Ising model on the body-centred tetragonal lattice, with J₁, J₂, J₃, J₄, J₅ and J₆

The infinite body-centred tetragonal lattice consists of the integer points (x, y, z) with all three coordinates even or all odd, with metric R² = x² + y² + 3z². Each site has a spin σ = ±1, and H = Σ J σᵢσⱼ, counting each pair once, with couplings labelled by symmetry class.

class | R² | example | pairs per site
1 | 4 | (0,0,0) to (2,0,0) | 2
2 | 5 | (0,0,0) to (1,1,1) | 4
3 | 8 | (0,0,0) to (2,2,0) | 2
4 | 12 | (0,0,0) to (0,0,2) | 1
5 | 13 | (0,0,0) to (3,1,1) | 8
6 | 16 | (0,0,0) to (2,0,2), Δz = ±2 | 4

Bound the ground-state energy per site, E₀, for (J₁, J₂, J₃, J₄, J₅, J₆) = (3, 2, 1, 1, −1, −1), (4, −4, 4, 3, 2, −1), (4, −2, 2, 1, 1, 1), (5, 2, 1, 2, −2, 1) and (20, 5, 8, 2, 6, 2).

With spatial averages C = ⟨σᵢσⱼ⟩, the energy per site is E = 2J₁C₁ + 4J₂C₂ + 2J₃C₃ + J₄C₄ + 8J₅C₅ + 4J₆C₆. An inequality that holds in every state of a small cluster can be averaged over all the cluster's symmetry images. That makes it a linear constraint on these moments in any configuration, periodic or not. Below, a, b, c, … are the values on a cluster's sites, in order, and brackets give the classes of their pairs. Each step adds a constraint that the last optimum violates, and minimizes E again. The steps were picked from a wider search, with the final certificate known.

For (3, 2, 1, 1, −1, −1), E = 6C₁ + 8C₂ + 2C₃ + C₄ − 8C₅ − 4C₆. Term by term, E ≥ −29 at the moments (C₁, C₂, C₃, C₄, C₅, C₆) = (−1, −1, −1, −1, 1, 1).
On the triangle a (−2,0,0), b (1,1,1), c (0,0,2) [bc in class 2; ab in 5; ac in 6], ⟨(b+c−a)²⟩ = 3 + 2C₂ − 2C₅ − 2C₆ ≥ 1, as the sum is odd, so L₁ = 1 + C₂ − C₅ − C₆ ≥ 0. It was −2 at the last optimum; now linear programming gives E ≥ −21 at (−1, −1, −1, −1, 1, −1).
On the triangle a (0,0,0), b (0,2,0), c (3,1,1) [ab in 1; ac, bc in 5], (a+b−c)² ≥ 1 gives L₂ = 1 + C₁ − 2C₅ ≥ 0. It was −2; now E ≥ −17 at (−1, −1, −1, −1, 0, 0).
On (0,0,0), (2,0,0), (1,1,1) [ab in 1; ac, bc in 2], (a+b+c)² ≥ 1 gives L₃ = 1 + C₁ + 2C₂ ≥ 0. It was −2; now E ≥ −13 at (−1, 0, −1, −1, 0, 1).
On (2,0,0), (0,2,0), (0,0,2) [ab in 3; ac, bc in 6], (a+b−c)² ≥ 1 gives L₄ = 1 + C₃ − 2C₆ ≥ 0. It was −2; now E ≥ −11 at (0, −1/2, −1, −1, 1/2, 0).
On (0,0,0), (1,1,1), (0,0,2) [ab, bc in 2; ac in 4], (a+b+c)² ≥ 1 gives L₅ = 1 + 2C₂ + C₄ ≥ 0. It was −1; now E ≥ −10 at (0, −1/2, −1, 0, 1/2, 0).
On (0,0,0), (3,1,1), (1,3,1) [bc in 3; ab, ac in 5], (b+c−a)² ≥ 1 gives L₆ = 1 + C₃ − 2C₅ ≥ 0. It was −1; now E ≥ −29/3 at (−1/3, −1/3, −1/3, −1/3, 1/3, 1/3).
On a (0,0,0), b (2,0,0), c (0,2,0), d (2,2,0), e (1,1,1) [ab, ac, bd, cd in 1; ae, be, ce, de in 2; ad, bc in 3], ⟨(a+b+c+d+e)²⟩ = 5 + 8C₁ + 8C₂ + 4C₃ ≥ 1, so L₇ = 1 + 2C₁ + 2C₂ + C₃ ≥ 0. It was −2/3; now E ≥ −9 at (−1, 0, 1, −1, 0, 1).
The certificate is E + 9 = 4L₁ + 2L₂ + 2L₇ + (1 + C₄), in which no term is negative. From above, a search of periodic cells suggests σ = −1 only where x + y + z ≡ 0, 1 mod 4 (4-site cell). Per cell 8 of 8, 8 of 16, 0 of 8, 4 of 4, 16 of 32 and 0 of 16 pairs are antiparallel, which matches the optimum, so E₀ = −9.
Relative to the ordering energy (a uniformly random configuration’s energy minus this one’s), 9, the gap went 222%, 133%, 89%, 44%, 22%, 11%, 7.4%, 0, and dropping one constraint reopens it to 22% (L₁), 44% (L₂) or 7.4% (L₇). For general couplings the multipliers are (8J₂ − 4J₁ − 8J₅)/3 on L₁, (2J₁ − 4J₂ − 8J₅)/3 on L₂, (2J₁ + 2J₂ + 4J₅)/3 on L₇, (2J₁ + 2J₂ − 6J₃ + 4J₅)/3 on (1 − C₃), J₄ on (1 + C₄) and (4J₁ − 8J₂ + 8J₅ − 12J₆)/3 on (1 − C₆). Varying J₃ alone, the proof holds for J₃ ≤ 1.

For (4, −4, 4, 3, 2, −1), E = 8C₁ − 16C₂ + 8C₃ + 3C₄ + 16C₅ − 4C₆. With L₁ to L₇, E ≥ −51 at (−1, 1, −1, −1, −1, 0).
On the sites of L₆, (a+b+c)² ≥ 1 gives L₈ = 1 + C₃ + 2C₅ ≥ 0. It was −2; now E ≥ −39 at (−1, 1, 1, −1, −1, 1).
On the sites of L₃, (a+b−c)² ≥ 1 gives L₉ = 1 + C₁ − 2C₂ ≥ 0. It was −2; now E ≥ −23 at (−1, 0, 1, −1, −1, 1).
On the sites of L₂, (a+b+c)² ≥ 1 gives L₁₀ = 1 + C₁ + 2C₅ ≥ 0. It was −2, but (1, 1, 1, −1, −1, 1) still reaches −23.
On the sites of L₅, (a−b+c)² ≥ 1 gives L₁₁ = 1 − 2C₂ + C₄ ≥ 0. It was −2; now E ≥ −37/2 at (−1/2, 1/4, −1/2, −1/2, −1/4, 1/4).
On (0,0,0), (2,0,0), (0,2,0) [ab, ac in 1; bc in 3], (a+b+c)² ≥ 1 gives L₁₂ = 1 + 2C₁ + C₃ ≥ 0. It was −1/2; now E ≥ −55/3 at (−1/3, 1/3, −1/3, −1/3, −1/3, 1/3).
On a (0,0,0), b (2,0,0), c (3,−1,1), d (3,1,1), e (0,0,2) [ab, cd in 1; bc, bd in 2; ae in 4; ac, ad, ce, de in 5; be in 6], ⟨(a−b+c+d+e)²⟩ = 5 − 4C₂ + 2C₄ + 8C₅ − 2C₆ ≥ 1, so L₁₃ = 2 − 2C₂ + C₄ + 4C₅ − C₆ ≥ 0. It was −2/3; now E ≥ −87/5 at (−1/5, 2/5, −3/5, −1/5, −1/5, 1/5).
On the sites of L₇, ⟨(a+b+c+d−e)²⟩ = 5 + 8C₁ − 8C₂ + 4C₃ ≥ 1, so L₁₄ = 1 + 2C₁ − 2C₂ + C₃ ≥ 0. It was −4/5; now E ≥ −15 at (3/5, 4/5, −3/5, 3/5, −1/5, 1/5).
On a (1,1,−1), b (0,0,0), c (2,0,0), d (0,2,0), e (1,1,1), f (3,1,1), g (1,3,1) [bc, bd, ef, eg in 1; ab, ac, ad, be, ce, cf, de, dg in 2; cd, fg in 3; ae in 4; bf, bg, cg, df in 5; af, ag in 6], ⟨(b+c+d+f+g−a−e)²⟩ = 7 − 8C₂ + 4C₃ + 2C₄ + 8C₅ − 4C₆ ≥ 1, so L₁₅ = 3 − 4C₂ + 2C₃ + C₄ + 4C₅ − 2C₆ ≥ 0. It was −2; now E ≥ −13 at (−1/3, 0, −1/3, −1/3, −1/3, 1/3).
The certificate is E + 13 = 2L₈ + 2L₁₃ + 4L₁₄ + L₁₅. Take σ = −1 only where x − y ≡ 0, 2 mod 8 (4-site cell). Per cell 4 of 8, 4 of 16, 4 of 8, 0 of 4, 24 of 32 and 8 of 16 pairs are antiparallel, and the moments are (0, 1/2, 0, 1, −1/2, 0), so E₀ = −13.
Relative to the ordering energy, 13, the gap went 292%, 200%, 77%, 77%, 42%, 41%, 34%, 15%, 0, and dropping one constraint reopens it to 15% (L₈), 7.7% (L₁₃), 21% (L₁₄) or 15% (L₁₅). The simpler choice of σ = −1 only where x − z ≡ 0 mod 4 (2-site cell) has moments (0, 0, −1, −1, 0, 0), so the certificate's nonzero term is L₁₃ = 1, and it lies 2·1 = 2 above the lower bound.

For (4, −2, 2, 1, 1, 1), E = 8C₁ − 8C₂ + 4C₃ + C₄ + 8C₅ + 4C₆. With L₁ to L₁₅, E ≥ −12 at (0, 1/2, 0, 0, −1/2, −1).
On (0,0,0), (3,1,1), (0,2,2) [ab, bc in 5; ac in 6], (a+b+c)² ≥ 1 gives L₁₆ = 1 + 2C₅ + C₆ ≥ 0. It was −1; now E ≥ −9 at (−1, 0, 1, −1, 0, −1).
On a (0,0,0), b (2,0,0), c (1,3,1), d (0,0,2), e (2,0,2) [ab, de in 1; ad, be in 4; ac, bc, cd, ce in 5; ae, bd in 6], ⟨(a+b+c+d+e)²⟩ = 5 + 4C₁ + 4C₄ + 8C₅ + 4C₆ ≥ 1, so L₁₇ = 1 + C₁ + C₄ + 2C₅ + C₆ ≥ 0. It was −2; now E ≥ −25/3 at (1/3, 1/3, −1, −1/3, 0, −1).
On a (0,0,0), b (2,0,0), c (0,2,0), d (2,2,0), e (1,−1,1), f (−1,1,1), g (1,1,1), k (3,1,1), l (0,0,2), m (2,0,2), o (0,2,2), p (2,2,2), add these lines, whose means follow the arrows:
  2(cd + op) + ac + bd + lo + mp → 8C₁
  cf + dk + fo + kp − (af + ag + bg + bk + cg + dg + fl + gl + gm + go + gp + km) → −8C₂
  2(ef + ek) → 4C₃
  3(co + dp) + al + bm → 8C₄
  3(ck + df + fp + ko) + 2(ce + de + eo + ep) + ak + bf + fm + kl → 24C₅
  2(cp + do) + ao + bp + cl + dm → 8C₆
Over 2¹² states the least sum is −12, so L₁₈ = 3 + 2C₁ − 2C₂ + C₃ + 2C₄ + 6C₅ + 2C₆ ≥ 0. It was −2/3; now E ≥ −8 at (0, 1/2, 0, 0, 0, −1).
On a (0,0,0), b (2,2,0), c (1,1,1), d (2,0,2), e (0,2,2) [ac, bc, cd, ce in 2; ab, de in 3; ad, ae, bd, be in 6], ⟨(a+b−c+d+e)²⟩ = 5 − 8C₂ + 4C₃ + 8C₆ ≥ 1, so L₁₉ = 1 − 2C₂ + C₃ + 2C₆ ≥ 0. It was −2; now E ≥ −23/3 at (−1/3, 1/3, 1/3, 1/3, −1/3, −1/3).
The certificate is E + 23/3 = (8/3)L₁₀ + (13/6)L₁₄ + (1/3)L₁₇ + (1/3)L₁₈ + (3/2)L₁₉. Take σ = −1 only where x + 2y − 3z ≡ 0, 2, 6 mod 12 (6-site cell). Per cell 8 of 12, 10 of 24, 6 of 12, 2 of 6, 32 of 48 and 16 of 24 pairs are antiparallel, and the moments are (−1/3, 1/6, 0, 1/3, −1/3, −1/3), so E₀ = −23/3.
Relative to the ordering energy, 23/3, the gap went 57%, 17%, 8.7%, 4.3%, 0, and dropping one constraint reopens it to 17% (L₁₄), 4.3% (L₁₇), 2.5% (L₁₈) or 4.3% (L₁₉). Dropping just L₁₀ costs nothing. The simpler choice of σ = −1 only where x − y ≡ 0 mod 4 (2-site cell) has moments (−1, 0, 1, 1, 0, −1), so the certificate's nonzero term is L₁₈ = 2, and it lies (1/3)·2 = 2/3 above the lower bound.

For (5, 2, 1, 2, −2, 1), E = 10C₁ + 8C₂ + 2C₃ + 2C₄ − 16C₅ + 4C₆. With L₁ to L₁₉, E ≥ −16 at (0, −1/2, 0, 0, 1/2, −1).
On the sites of L₄, (a+b+c)² ≥ 1 gives L₂₀ = 1 + C₃ + 2C₆ ≥ 0. It was −1; now E ≥ −14 at (−3/7, −2/7, 3/7, −3/7, 2/7, −5/7).
On the sites of L₁₇, ⟨(a+b−c+d+e)²⟩ = 5 + 4C₁ + 4C₄ − 8C₅ + 4C₆ ≥ 1, so L₂₁ = 1 + C₁ + C₄ − 2C₅ + C₆ ≥ 0. It was −8/7, but (1, −1, 1, 1, 1, −1) still reaches −14.
On the sites of L₁₆, (a−b+c)² ≥ 1 gives L₂₂ = 1 − 2C₅ + C₆ ≥ 0. It was −2; now E ≥ −12 at (0, −1/2, 0, 0, 1/2, 0).
On a (0,0,0), b (2,0,0), c (1,−1,1), d (1,1,1), e (1,3,1), f (0,0,2), g (2,0,2), add:
  2cd + ab + fg → 4C₁
  ac + ad + bc + bd + cf + cg + df + dg → 8C₂
  af + bg → 2C₄
  −(ae + be + ef + eg) → −4C₅
  ag + bf → 2C₆
Over 2⁷ states the least sum is −4, so L₂₃ = 2 + 2C₁ + 4C₂ + C₄ − 2C₅ + C₆ ≥ 0. It was −1; now E ≥ −54/5 at (−1/5, −1/5, −1/5, 1/5, 2/5, −1/5).
On the sites of L₁₈, add:
  2(cd + op) + ac + bd + lo + mp → 8C₁
  af + ag + bg + bk + cg + dg + fl + gl + gm + go + gp + km − (cf + dk + fo + kp) → 8C₂
  2(ef + ek) → 4C₃
  3(co + dp) + al + bm → 8C₄
  −(ak + bf + fm + kl) − 2(ce + de + eo + ep) − 3(ck + df + fp + ko) → −24C₅
  2(cp + do) + ao + bp + cl + dm → 8C₆
Over 2¹² states the least sum is −12, so L₂₄ = 3 + 2C₁ + 2C₂ + C₃ + 2C₄ − 6C₅ + 2C₆ ≥ 0. It was −2/5; now E ≥ −32/3 at (−1/3, −1/6, 0, 1/3, 1/3, −1/3).
The certificate is E + 32/3 = (11/3)L₂ + (5/3)L₇ + (1/3)L₂₁ + 2L₂₂ + L₂₃ + (1/3)L₂₄. Take σ = −1 only at (0,0,0), (0,2,0), (1,−1,1), (3,1,1), (0,2,2), (1,1,3), with periods (4,−2,0), (2,2,2), (2,2,−2) (12-site cell). Per cell 16 of 24, 28 of 48, 12 of 24, 4 of 12, 32 of 96 and 32 of 48 pairs are antiparallel, which matches the optimum, so E₀ = −32/3.
Relative to the ordering energy, 32/3, the gap went 50%, 31%, 31%, 13%, 1.3%, 0, and dropping one constraint reopens it to 44% (L₂), 6.3% (L₇), 1.3% (L₂₁), 4.5% (L₂₂), 6.3% (L₂₃) or 1.3% (L₂₄). As C₆ = −1/3 − (2/3)L₂ + (1/3)L₇ + (2/3)L₂₁ + L₂₂ − (1/3)L₂₄, any configuration within ε of E₀ has −1/3 − ε ≤ C₆ ≤ −1/3 + 2ε.

For (20, 5, 8, 2, 6, 2), E = 40C₁ + 20C₂ + 16C₃ + 2C₄ + 48C₅ + 8C₆. With L₁ to L₂₄, E ≥ −110/3 at (−1/3, 0, −1/3, 1/3, −1/3, −1/3).
On a (0,0,0), b (2,0,0), c (0,2,0), d (2,2,0), e (−1,1,1) [ab, ac, bd, cd in 1; ae, ce in 2; ad, bc in 3; be, de in 5], ⟨(a+b+c+d+e)²⟩ = 5 + 8C₁ + 4C₂ + 4C₃ + 4C₅ ≥ 1, so L₂₅ = 1 + 2C₁ + C₂ + C₃ + C₅ ≥ 0. It was −1/3; now E ≥ −34 at (0, −1/2, 0, 0, −1/2, 0).
On a (0,0,0), b (2,0,0), c (0,2,0), d (2,2,0), e (−1,−1,1), f (1,−1,1), g (3,−1,1), k (−1,1,1), l (1,1,1), m (3,1,1), o (1,3,1), p (0,0,2), r (2,0,2), s (0,2,2), t (2,2,2), add:
  8fl + 4(cd + ef + ek + fg + gm + kl + lm + st) + 3(ab + ac + bd + pr + ps + rt) → 58C₁
  2(af + al + bf + bl + ck + cl + dl + dm + fp + fr + ks + lp + lr + ls + lt + mt) + ak + bm + kp + mr → 36C₂
  4(el + fk + fm + gl) + 3(ad + bc + pt + rs) → 28C₃
  ap + br + cs + dt → 4C₄
  4(am + bk + kr + mp) + 3(cm + dk + kt + ms) + 2(ag + be + cf + df + er + fs + ft + gp) + ao + bo + op + or → 48C₅
  ar + as + bp + bt + cp + ct + dr + ds → 8C₆
Over 2¹⁵ states the least sum is −34, so L₂₆ = 17 + 29C₁ + 18C₂ + 14C₃ + 2C₄ + 24C₅ + 4C₆ ≥ 0. It was −4; now E ≥ −30 at (−1, 0, 1, 1, 0, −1).
The certificate is E + 30 = 7L₁₀ + 4L₁₆ + 2L₂₅ + L₂₆. Take σ = −1 only where x − y ≡ 0 mod 4 (2-site cell). Per cell 4 of 4, 4 of 8, 0 of 4, 0 of 2, 8 of 16 and 8 of 8 pairs are antiparallel, which matches the optimum, so E₀ = −30.
Relative to the ordering energy, 30, the gap went 22%, 13%, 0, and dropping one constraint reopens it to 23% (L₁₀), 8.3% (L₁₆), 0.22% (L₂₅) or 13% (L₂₆). The simpler choice of σ = +1 everywhere has moments (1, 1, 1, 1, 1, 1), so the certificate's nonzero terms are L₁₀ = 4, L₁₆ = 4, L₂₅ = 6 and L₂₆ = 108, and it lies 7·4 + 4·4 + 2·6 + 108 = 164 above the lower bound.

The searches whose results were kept took 3 s.